Bounds on ground-state properties from bounds on energies

Example 1: the cyclopropyl radical, in the valence orbitals of 6-31G

The cyclopropyl radical (C₃H₅, SMILES C1C[CH]1, with its heavy atoms numbered from the left). Its nuclei are fixed at these points, in Å:
C1 −0.031 −0.362 −0.759
C2 −0.031 −0.362 0.759
C3 0.168 0.87 0
H4 0.819 −0.82 −1.249
H5 −0.958 −0.514 −1.303
H6 −0.958 −0.514 1.303
H7 0.819 −0.82 1.249
H8 −0.362 1.797 0
We keep 17 electrons in 17 localized ROHF/6-31G valence orbitals of the doublet, freeze 6 core electrons and leave out everything beyond the span of the intrinsic atomic orbitals (built on a minimal ANO-RCC basis). Filled in Hartree–Fock: 1 = σ(C1–C2), 2 = σ(C1–C3), 3 = σ(C1–H4), 4 = σ(C1–H5), 5 = σ(C2–C3), 6 = σ(C2–H6), 7 = σ(C2–H7), 8 = σ(C3–H8). Half filled: 9 = sp(C3). Empty: 10 = σ*(C1–C2), 11 = σ*(C1–C3), 12 = σ*(C1–H4), 13 = σ*(C1–H5), 14 = σ*(C2–C3), 15 = σ*(C2–H6), 16 = σ*(C2–H7), 17 = σ*(C3–H8).

H is the Hamiltonian in these orbitals, defined by its integrals rounded to doubles, and E₀ is its lowest doublet energy, in this finite basis and not the continuum. Energies are in millihartree, measured from the Hartree–Fock energy, rounded to −116.36093 hartree. Hartree–Fock means the solution that our iterations reach, which need not be the lowest. Bounds are proved, rounding errors included, and other numbers are only computed. The bounds are rounded outwards, and the windows between them come from the printed numbers. A solve can stop short of its optimum, usually by under 0.1 millihartree, so two solves of the same program can differ slightly.

A lower bound L comes from a semidefinite program that writes H − L as a sum of squares, plus terms that vanish at this electron number and spin. The P, Q and G conditions supply the squares O†O in which O is a sum of terms a_p a_q (P), of terms a†_p a†_q (Q), or of terms a†_p a_q and a constant (G). The T2′ condition supplies (C + u)†(C + u) + (C + v)(C + v)†, whose three-body parts cancel. Here C is a sum of cubic terms a†_p a_q a_r, and u and v are sums of single annihilators. We take the state with S_z = S, and use the terms of T2′ that change S_z by ½. The dual program minimizes the energy over one- and two-electron density matrices that give the vanishing terms a zero mean and no allowed square a negative one. No real state need have these relaxed density matrices.

An upper bound comes from a trial state, for which we try two or more choices of orbitals and starting point, suggested by a rough solve with T2′, and keep the most promising. Apart from the bound, we compute the state's second-order perturbation correction, from a random sample of its terms if there are too many to sum. After the rough solve, each solve starts near the trial state's density matrices or from an earlier solution, so a relaxed value that hardly affects the lower bound can stay too close to the trial state's.

A selected-CI trial state of about 1 million determinants in localized orbitals gives E₀ ≤ −183.64, and second-order perturbation theory would lower its energy by 0.18. P, Q and G give E₀ ≥ −257.13, so the window between the bounds is 73.49 wide. Adding T2′ gives E₀ ≥ −185.36, a window of 1.72.

To bound the mean of an observable A, let E(λ) be the lowest doublet energy of H + λ(A − m), where m is the trial state's mean, rounded. Every lowest doublet of H has E(λ) ≤ E₀ + λ(⟨A⟩ − m), and E₀ ≤ U = −183.64. So a lower bound L on E(λ) gives ⟨A⟩ ≥ m − (U − L)/λ if λ > 0, and ⟨A⟩ ≤ m + (U − L)/|λ| if λ < 0.

If the window is W at λ = 0 and L falls by χλ²/2, the best |λ| is √(2W/χ), which bounds ⟨A⟩ to within √(2Wχ). We estimate χ as 2σ²/Δ, where σ² is the squared norm of (A − m)ψ and Δ is its mean excitation energy, both within the determinants of the trial state ψ. Each solve also gives the relaxed mean of A, and so that of H itself, which is L − λ(relaxed mean of A − m). At the best λ this equals U. So we raise |λ| if it lies below U, and lower |λ| if it lies above. For each sign we stop when it is near U, when the relaxed mean of A is nearly at the end of its range, or after four tries.

Observable 1 is the bond order, half the occupation of σ(C3–H8) minus half that of σ*(C3–H8). Its mean is 1.000 in Hartree–Fock and m = 0.979 in the trial state. The relaxed density matrices give 0.970 with P, Q and G, and 0.978 with T2′. Here σ² = 0.035 and Δ = 1800, so χ ≈ 3.9×10⁻⁵.

With P, Q and G, W ≈ 73, so we start at |λ| = 1900 and expect ±0.075.
λ | relaxed mean of A | E(λ) ≥ | ⟨A⟩ | relaxed mean of H − U
1900 | −0.943 | −2214.27 | ≥ m − 2030.63/1900 ≥ −0.090 | 1621
340 | 0.937 | −264.56 | ≥ m − 80.92/340 ≥ 0.741 | −67
710 | 0.606 | −315.46 | ≥ m − 131.82/710 ≥ 0.793 | 133
570 | 0.839 | −282.72 | ≥ m − 99.08/570 ≥ 0.805 | −19
−1900 | 0.995 | −273.24 | ≤ m + 89.60/1900 ≤ 1.027 | −59
−4800 | 0.998 | −325.38 | ≤ m + 141.74/4800 ≤ 1.009 | −51
So 0.805 ≤ ⟨A⟩ ≤ 1.009. The upper end is no news, as A ≤ 1 in any state.

With T2′, W ≈ 1.7, so we start at |λ| = 300 and expect ±0.012.
λ | relaxed mean of A | E(λ) ≥ | ⟨A⟩ | relaxed mean of H − U
300 | 0.9542 | −188.53 | ≥ m − 4.89/300 ≥ 0.962 | 2.6
180 | 0.9672 | −186.40 | ≥ m − 2.76/180 ≥ 0.963 | −0.6
210 | 0.9646 | −186.79 | ≥ m − 3.15/210 ≥ 0.964 | −0.1
−300 | 0.9866 | −186.53 | ≤ m + 2.89/300 ≤ 0.989 | −0.6
−380 | 0.9880 | −187.20 | ≤ m + 3.56/380 ≤ 0.989 | −0.1
So 0.964 ≤ ⟨A⟩ ≤ 0.989.

Observable 2 is the number of electrons in the orbitals that Hartree–Fock leaves empty. Its mean is 0.000 in Hartree–Fock and m = 0.201 in the trial state. The relaxed density matrices give 0.285 with P, Q and G, and 0.207 with T2′. Here σ² = 0.39 and Δ = 1800, so χ ≈ 4.3×10⁻⁴.

With P, Q and G, W ≈ 73, so we start at |λ| = 580 and expect ±0.25.
λ | relaxed mean of A | E(λ) ≥ | ⟨A⟩ | relaxed mean of H − U
580 | 0.103 | −274.95 | ≥ m − 91.31/580 ≥ 0.043 | −34
820 | 0.077 | −301.92 | ≥ m − 118.28/820 ≥ 0.056 | −17
940 | 0.067 | −317.43 | ≥ m − 133.79/940 ≥ 0.058 | −8
−580 | 4.286 | −883.28 | ≤ m + 699.64/580 ≤ 1.408 | 1670
−100 | 0.371 | −269.56 | ≤ m + 85.92/100 ≤ 1.061 | −69
−230 | 0.571 | −303.04 | ≤ m + 119.40/230 ≤ 0.721 | −34
−280 | 0.709 | −324.80 | ≤ m + 141.16/280 ≤ 0.706 | 1
So 0.058 ≤ ⟨A⟩ ≤ 0.706.

With T2′, W ≈ 1.7, so we start at |λ| = 89 and expect ±0.038.
λ | relaxed mean of A | E(λ) ≥ | ⟨A⟩ | relaxed mean of H − U
89 | 0.169 | −186.60 | ≥ m − 2.96/89 ≥ 0.167 | −0.1
−89 | 0.262 | −188.17 | ≤ m + 4.53/89 ≤ 0.252 | 0.9
−71 | 0.249 | −187.20 | ≤ m + 3.56/71 ≤ 0.252 | −0.2
So 0.167 ≤ ⟨A⟩ ≤ 0.252.

Observable 3 is the ionic weight, the sum of n↑n↓ over the orbitals (σ(C1–H5) ± σ*(C1–H5))/√2, which lie mostly at the bond's two ends. Its mean is 0.500 in Hartree–Fock and m = 0.414 in the trial state. The relaxed density matrices give 0.396 with P, Q and G, and 0.413 with T2′. Here σ² = 0.24 and Δ = 1800, so χ ≈ 2.7×10⁻⁴.

With P, Q and G, W ≈ 73, so we start at |λ| = 740 and expect ±0.20.
λ | relaxed mean of A | E(λ) ≥ | ⟨A⟩ | relaxed mean of H − U
740 | 0.229 | −334.17 | ≥ m − 150.53/740 ≥ 0.210 | −14
−740 | 0.645 | −344.64 | ≤ m + 161.00/740 ≤ 0.632 | 10
So 0.210 ≤ ⟨A⟩ ≤ 0.632.

With T2′, W ≈ 1.7, so we start at |λ| = 110 and expect ±0.030.
λ | relaxed mean of A | E(λ) ≥ | ⟨A⟩ | relaxed mean of H − U
110 | 0.383 | −187.09 | ≥ m − 3.45/110 ≥ 0.382 | 0.0
−110 | 0.445 | −187.01 | ≤ m + 3.37/110 ≤ 0.445 | 0.0
So 0.382 ≤ ⟨A⟩ ≤ 0.445.

Observable 4 is the occupation of σ(C1–C2). Its mean is 2.000 in Hartree–Fock and m = 1.968 in the trial state. The relaxed density matrices give 1.952 with P, Q and G, and 1.967 with T2′. Here σ² = 0.049 and Δ = 1700, so χ ≈ 5.8×10⁻⁵.

With P, Q and G, W ≈ 73, so we start at |λ| = 1600 and expect ±0.092.
λ | relaxed mean of A | E(λ) ≥ | ⟨A⟩ | relaxed mean of H − U
1600 | 0.067 | −2264.86 | ≥ m − 2081.22/1600 ≥ 0.667 | 960
370 | 1.335 | −307.87 | ≥ m − 124.23/370 ≥ 1.632 | 110
220 | 1.886 | −265.48 | ≥ m − 81.84/220 ≥ 1.596 | −64
310 | 1.670 | −280.04 | ≥ m − 96.40/310 ≥ 1.657 | −4
−1600 | 1.990 | −274.70 | ≤ m + 91.06/1600 ≤ 2.025 | −56
−3500 | 1.996 | −323.82 | ≤ m + 140.18/3500 ≤ 2.009 | −42
−5500 | 1.998 | −382.47 | ≤ m + 198.83/5500 ≤ 2.005 | −34
So 1.657 ≤ ⟨A⟩ ≤ 2.005. The upper end is no news, as A ≤ 2 in any state.

With T2′, W ≈ 1.7, so we start at |λ| = 240 and expect ±0.014.
λ | relaxed mean of A | E(λ) ≥ | ⟨A⟩ | relaxed mean of H − U
240 | 1.9322 | −188.79 | ≥ m − 5.15/240 ≥ 1.946 | 3.4
130 | 1.954 | −186.27 | ≥ m − 2.63/130 ≥ 1.947 | −0.8
160 | 1.950 | −186.74 | ≥ m − 3.10/160 ≥ 1.948 | −0.2
−240 | 1.9781 | −186.58 | ≤ m + 2.94/240 ≤ 1.981 | −0.5
−290 | 1.9797 | −187.13 | ≤ m + 3.49/290 ≤ 1.981 | −0.1
So 1.948 ≤ ⟨A⟩ ≤ 1.981.

Observable 5 is the net charge of H8, from intrinsic atomic orbitals (built on a minimal ANO-RCC basis), with any outer orbital counted on its own atom. Its mean is 0.122 in Hartree–Fock and m = 0.116 in the trial state. The relaxed density matrices give 0.114 with P, Q and G, and 0.116 with T2′. Here σ² = 0.41 and Δ = 1000, so χ ≈ 8.2×10⁻⁴.

With P, Q and G, W ≈ 73, so we start at |λ| = 420 and expect ±0.35.
λ | relaxed mean of A | E(λ) ≥ | ⟨A⟩ | relaxed mean of H − U
420 | −0.228 | −329.77 | ≥ m − 146.13/420 ≥ −0.232 | −2
−420 | 0.428 | −324.32 | ≤ m + 140.68/420 ≤ 0.451 | −10
So −0.232 ≤ ⟨A⟩ ≤ 0.451.

With T2′, W ≈ 1.7, so we start at |λ| = 64 and expect ±0.053.
λ | relaxed mean of A | E(λ) ≥ | ⟨A⟩ | relaxed mean of H − U
64 | 0.063 | −187.04 | ≥ m − 3.40/64 ≥ 0.062 | 0.0
−64 | 0.168 | −187.01 | ≤ m + 3.37/64 ≤ 0.169 | 0.0
So 0.062 ≤ ⟨A⟩ ≤ 0.169.

Observable 6 is the product S·S′ of the spins in the orbitals (σ(C1–C3) ± σ*(C1–C3))/√2, which lie mostly at the bond's two ends. Its mean is −0.375 in Hartree–Fock and m = −0.427 in the trial state. The relaxed density matrices give −0.437 with P, Q and G, and −0.427 with T2′. Here σ² = 0.14 and Δ = 1800, so χ ≈ 1.6×10⁻⁴.

With P, Q and G, W ≈ 73, so we start at |λ| = 960 and expect ±0.15.
λ | relaxed mean of A | E(λ) ≥ | ⟨A⟩ | relaxed mean of H − U
960 | −0.567 | −336.38 | ≥ m − 152.74/960 ≥ −0.587 | −18
1100 | −0.581 | −357.02 | ≥ m − 173.38/1100 ≥ −0.585 | −4
−960 | −0.021 | −405.38 | ≤ m + 221.74/960 ≤ −0.196 | 168
−500 | −0.307 | −286.17 | ≤ m + 102.53/500 ≤ −0.221 | −43
−660 | −0.233 | −310.08 | ≤ m + 126.44/660 ≤ −0.235 | 2
So −0.585 ≤ ⟨A⟩ ≤ −0.235.

With T2′, W ≈ 1.7, so we start at |λ| = 150 and expect ±0.023.
λ | relaxed mean of A | E(λ) ≥ | ⟨A⟩ | relaxed mean of H − U
150 | −0.452 | −187.23 | ≥ m − 3.59/150 ≥ −0.451 | 0.2
−150 | −0.401 | −187.26 | ≤ m + 3.62/150 ≤ −0.402 | 0.3
So −0.451 ≤ ⟨A⟩ ≤ −0.402.

Example 2: the radical cation of selenoformaldehyde, in 6-31G

The definitions and methods carry over from above, with every symbol now referring to this example.

CH₂Se⁺, the radical cation of selenoformaldehyde (SMILES C=[Se]). Its nuclei are fixed at these points, in Å:
C 0 0 1.356
Se 0 0 −0.354
H3 0 −0.908 1.956
H4 0 0.908 1.956
We keep 11 electrons in 25 localized ROHF/6-31G orbitals of the doublet, and freeze 30 core electrons. Filled in Hartree–Fock: 1 = σ(C–Se), 2 = πx(C–Se), 3 = σ(C–H3), 4 = σ(C–H4), 5 = s(Se). Half filled: 6 = py(Se). Empty: 7 = σ*(C–Se), 8 = πx*(C–Se), 9 = σ*(C–H3), 10 = σ*(C–H4). Outer (empty, and beyond the valence shells): 11–14 = s, px, py, pz on C; 15–23 = s, px, py, pz, dxy, dyz, dz², dxz, dx²−y² on Se; 24 = s on H3; 25 = s on H4.

Energies are in millihartree, measured from the Hartree–Fock energy, rounded to −2438.15475 hartree.

A selected-CI trial state of about 1 million determinants in natural orbitals gives E₀ ≤ −163.03, and second-order perturbation theory would lower its energy by 0.16. P, Q and G give E₀ ≥ −206.01, so the window between the bounds is 42.98 wide. Adding T2′ gives E₀ ≥ −164.51, a window of 1.48.

Every lowest doublet of H has E(λ) ≤ E₀ + λ(⟨A⟩ − m), and E₀ ≤ U = −163.03.

Observable 1 is the ionic weight, the sum of n↑n↓ over the orbitals (πx(C–Se) ± πx*(C–Se))/√2, which lie mostly at the bond's two ends. Its mean is 0.500 in Hartree–Fock and m = 0.332 in the trial state. The relaxed density matrices give 0.317 with P, Q and G, and 0.331 with T2′. Here σ² = 0.23 and Δ = 600, so χ ≈ 7.7×10⁻⁴.

With P, Q and G, W ≈ 43, so we start at |λ| = 330 and expect ±0.26.
λ | relaxed mean of A | E(λ) ≥ | ⟨A⟩ | relaxed mean of H − U
330 | 0.093 | −256.45 | ≥ m − 93.42/330 ≥ 0.048 | −15
410 | 0.071 | −276.54 | ≥ m − 113.51/410 ≥ 0.055 | −6
−330 | 1.480 | −322.31 | ≤ m + 159.28/330 ≤ 0.815 | 220
−120 | 0.526 | −216.51 | ≤ m + 53.48/120 ≤ 0.778 | −30
−180 | 0.656 | −231.84 | ≤ m + 68.81/180 ≤ 0.715 | −10
−200 | 0.704 | −238.86 | ≤ m + 75.83/200 ≤ 0.712 | −1
So 0.055 ≤ ⟨A⟩ ≤ 0.712.

With T2′, W ≈ 1.5, so we start at |λ| = 62 and expect ±0.048.
λ | relaxed mean of A | E(λ) ≥ | ⟨A⟩ | relaxed mean of H − U
62 | 0.274 | −166.40 | ≥ m − 3.37/62 ≥ 0.277 | 0.2
−62 | 0.399 | −166.49 | ≤ m + 3.46/62 ≤ 0.388 | 0.7
−51 | 0.386 | −165.83 | ≤ m + 2.80/51 ≤ 0.387 | 0.0
So 0.277 ≤ ⟨A⟩ ≤ 0.387.

Observable 2 is the bond order, half the occupation of σ(C–H4) minus half that of σ*(C–H4). Its mean is 1.000 in Hartree–Fock and m = 0.973 in the trial state. The relaxed density matrices give 0.963 with P, Q and G, and 0.972 with T2′. Here σ² = 0.028 and Δ = 2000, so χ ≈ 2.8×10⁻⁵.

With P, Q and G, W ≈ 43, so we start at |λ| = 1800 and expect ±0.049.
λ | relaxed mean of A | E(λ) ≥ | ⟨A⟩ | relaxed mean of H − U
1800 | −0.912 | −2156.55 | ≥ m − 1993.52/1800 ≥ −0.135 | 1399
260 | 0.931 | −211.96 | ≥ m − 48.93/260 ≥ 0.784 | −38
550 | 0.688 | −245.57 | ≥ m − 82.54/550 ≥ 0.822 | 74
430 | 0.861 | −223.93 | ≥ m − 60.90/430 ≥ 0.831 | −13
−1800 | 0.992 | −225.29 | ≤ m + 62.26/1800 ≤ 1.008 | −28
−3200 | 0.996 | −255.10 | ≤ m + 92.07/3200 ≤ 1.002 | −18
−4400 | 0.9971 | −283.30 | ≤ m + 120.27/4400 ≤ 1.001 | −14
−5500 | 0.9978 | −310.23 | ≤ m + 147.20/5500 ≤ 1.000 | −11
So 0.831 ≤ ⟨A⟩ ≤ 1.000. The upper end is no news, as A ≤ 1 in any state.

With T2′, W ≈ 1.5, so we start at |λ| = 330 and expect ±0.0092.
λ | relaxed mean of A | E(λ) ≥ | ⟨A⟩ | relaxed mean of H − U
330 | 0.9329 | −169.57 | ≥ m − 6.54/330 ≥ 0.953 | 6.7
130 | 0.963 | −165.18 | ≥ m − 2.15/130 ≥ 0.956 | −0.8
180 | 0.9587 | −165.77 | ≥ m − 2.74/180 ≥ 0.957 | −0.2
−330 | 0.9828 | −166.21 | ≤ m + 3.18/330 ≤ 0.983 | 0.1
So 0.957 ≤ ⟨A⟩ ≤ 0.983.

Observable 3 is the occupation of πx(C–Se). Its mean is 2.000 in Hartree–Fock and m = 1.864 in the trial state. The relaxed density matrices give 1.829 with P, Q and G, and 1.861 with T2′. Here σ² = 0.19 and Δ = 670, so χ ≈ 5.7×10⁻⁴.

With P, Q and G, W ≈ 43, so we start at |λ| = 390 and expect ±0.22.
λ | relaxed mean of A | E(λ) ≥ | ⟨A⟩ | relaxed mean of H − U
390 | 0.054 | −645.31 | ≥ m − 482.28/390 ≥ 0.627 | 224
140 | 0.955 | −246.85 | ≥ m − 83.82/140 ≥ 1.265 | 43
95 | 1.534 | −218.65 | ≥ m − 55.62/95 ≥ 1.278 | −24
120 | 1.192 | −230.94 | ≥ m − 67.91/120 ≥ 1.298 | 13
−390 | 1.961 | −229.40 | ≤ m + 66.37/390 ≤ 2.035 | −29
−710 | 1.976 | −263.26 | ≤ m + 100.23/710 ≤ 2.006 | −21
−1000 | 1.983 | −296.93 | ≤ m + 133.90/1000 ≤ 1.998 | −15
−1300 | 1.987 | −333.29 | ≤ m + 170.26/1300 ≤ 1.995 | −10
So 1.298 ≤ ⟨A⟩ ≤ 1.995.

With T2′, W ≈ 1.5, so we start at |λ| = 73 and expect ±0.041.
λ | relaxed mean of A | E(λ) ≥ | ⟨A⟩ | relaxed mean of H − U
73 | 1.735 | −168.54 | ≥ m − 5.51/73 ≥ 1.788 | 3.9
36 | 1.815 | −165.39 | ≥ m − 2.36/36 ≥ 1.798 | −0.6
44 | 1.801 | −165.83 | ≥ m − 2.80/44 ≥ 1.800 | 0.0
−73 | 1.911 | −166.34 | ≤ m + 3.31/73 ≤ 1.910 | 0.1
So 1.800 ≤ ⟨A⟩ ≤ 1.910.

Observable 4 is the dipole moment along z, about the origin, in atomic units, with the nuclei and any core included. Its mean is 1.244 in Hartree–Fock and m = 0.871 in the trial state. The relaxed density matrices give 0.857 with P, Q and G, and 0.870 with T2′. Here σ² = 9.3 and Δ = 620, so χ ≈ 0.030.

With P, Q and G, W ≈ 43, so we start at |λ| = 54 and expect ±1.6.
λ | relaxed mean of A | E(λ) ≥ | ⟨A⟩ | relaxed mean of H − U
54 | −1.141 | −260.97 | ≥ m − 97.94/54 ≥ −0.943 | 11
−54 | 2.969 | −261.63 | ≤ m + 98.60/54 ≤ 2.697 | 15
−46 | 2.654 | −246.12 | ≤ m + 83.09/46 ≤ 2.678 | −1
So −0.943 ≤ ⟨A⟩ ≤ 2.678.

With T2′, W ≈ 1.5, so we start at |λ| = 10 and expect ±0.30.
λ | relaxed mean of A | E(λ) ≥ | ⟨A⟩ | relaxed mean of H − U
10 | 0.501 | −166.38 | ≥ m − 3.35/10 ≥ 0.536 | 0.4
−10 | 1.247 | −166.39 | ≤ m + 3.36/10 ≤ 1.207 | 0.4
−8.8 | 1.203 | −165.96 | ≤ m + 2.93/8.8 ≤ 1.204 | 0.0
So 0.536 ≤ ⟨A⟩ ≤ 1.204.

Observable 5 is the probability n↑n↓ that πx(C–Se) holds two electrons. Its mean is 1.000 in Hartree–Fock and m = 0.902 in the trial state. The relaxed density matrices give 0.871 with P, Q and G, and 0.899 with T2′. Here σ² = 0.089 and Δ = 720, so χ ≈ 2.5×10⁻⁴.

With P, Q and G, W ≈ 43, so we start at |λ| = 590 and expect ±0.15.
λ | relaxed mean of A | E(λ) ≥ | ⟨A⟩ | relaxed mean of H − U
590 | 0.001 | −639.89 | ≥ m − 476.86/590 ≥ 0.093 | 55
380 | 0.003 | −450.76 | ≥ m − 287.73/380 ≥ 0.144 | 54
240 | 0.012 | −325.29 | ≥ m − 162.26/240 ≥ 0.225 | 51
160 | 0.081 | −255.69 | ≥ m − 92.66/160 ≥ 0.322 | 39
−590 | 0.976 | −234.89 | ≤ m + 71.86/590 ≤ 1.024 | −28
−1100 | 0.985 | −275.37 | ≤ m + 112.34/1100 ≤ 1.005 | −21
−1600 | 0.990 | −318.26 | ≤ m + 155.23/1600 ≤ 1.000 | −14
−2000 | 0.992 | −353.79 | ≤ m + 190.76/2000 ≤ 0.998 | −11
So 0.322 ≤ ⟨A⟩ ≤ 0.998.

With T2′, W ≈ 1.5, so we start at |λ| = 110 and expect ±0.027.
λ | relaxed mean of A | E(λ) ≥ | ⟨A⟩ | relaxed mean of H − U
110 | 0.716 | −171.14 | ≥ m − 8.11/110 ≥ 0.828 | 12.4
32 | 0.878 | −164.92 | ≥ m − 1.89/32 ≥ 0.842 | −1.1
52 | 0.858 | −165.59 | ≥ m − 2.56/52 ≥ 0.852 | −0.3
60 | 0.849 | −165.98 | ≥ m − 2.95/60 ≥ 0.852 | 0.2
−110 | 0.936 | −166.57 | ≤ m + 3.54/110 ≤ 0.935 | 0.2
So 0.852 ≤ ⟨A⟩ ≤ 0.935.

Observable 6 is the product S·S′ of the spins in the orbitals (σ(C–Se) ± σ*(C–Se))/√2, which lie mostly at the bond's two ends. Its mean is −0.375 in Hartree–Fock and m = −0.407 in the trial state. The relaxed density matrices give −0.418 with P, Q and G, and −0.407 with T2′. Here σ² = 0.14 and Δ = 1700, so χ ≈ 1.6×10⁻⁴.

With P, Q and G, W ≈ 43, so we start at |λ| = 730 and expect ±0.12.
λ | relaxed mean of A | E(λ) ≥ | ⟨A⟩ | relaxed mean of H − U
730 | −0.542 | −266.52 | ≥ m − 103.49/730 ≥ −0.549 | −5
−730 | −0.201 | −273.71 | ≤ m + 110.68/730 ≤ −0.255 | 40
−510 | −0.283 | −239.01 | ≤ m + 75.98/510 ≤ −0.258 | −13
−580 | −0.266 | −248.30 | ≤ m + 85.27/580 ≤ −0.259 | −3
So −0.549 ≤ ⟨A⟩ ≤ −0.259.

With T2′, W ≈ 1.5, so we start at |λ| = 140 and expect ±0.022.
λ | relaxed mean of A | E(λ) ≥ | ⟨A⟩ | relaxed mean of H − U
140 | −0.433 | −166.39 | ≥ m − 3.36/140 ≥ −0.431 | 0.3
−140 | −0.380 | −166.33 | ≤ m + 3.30/140 ≤ −0.383 | 0.5
−120 | −0.384 | −165.84 | ≤ m + 2.81/120 ≤ −0.383 | 0.0
So −0.431 ≤ ⟨A⟩ ≤ −0.383.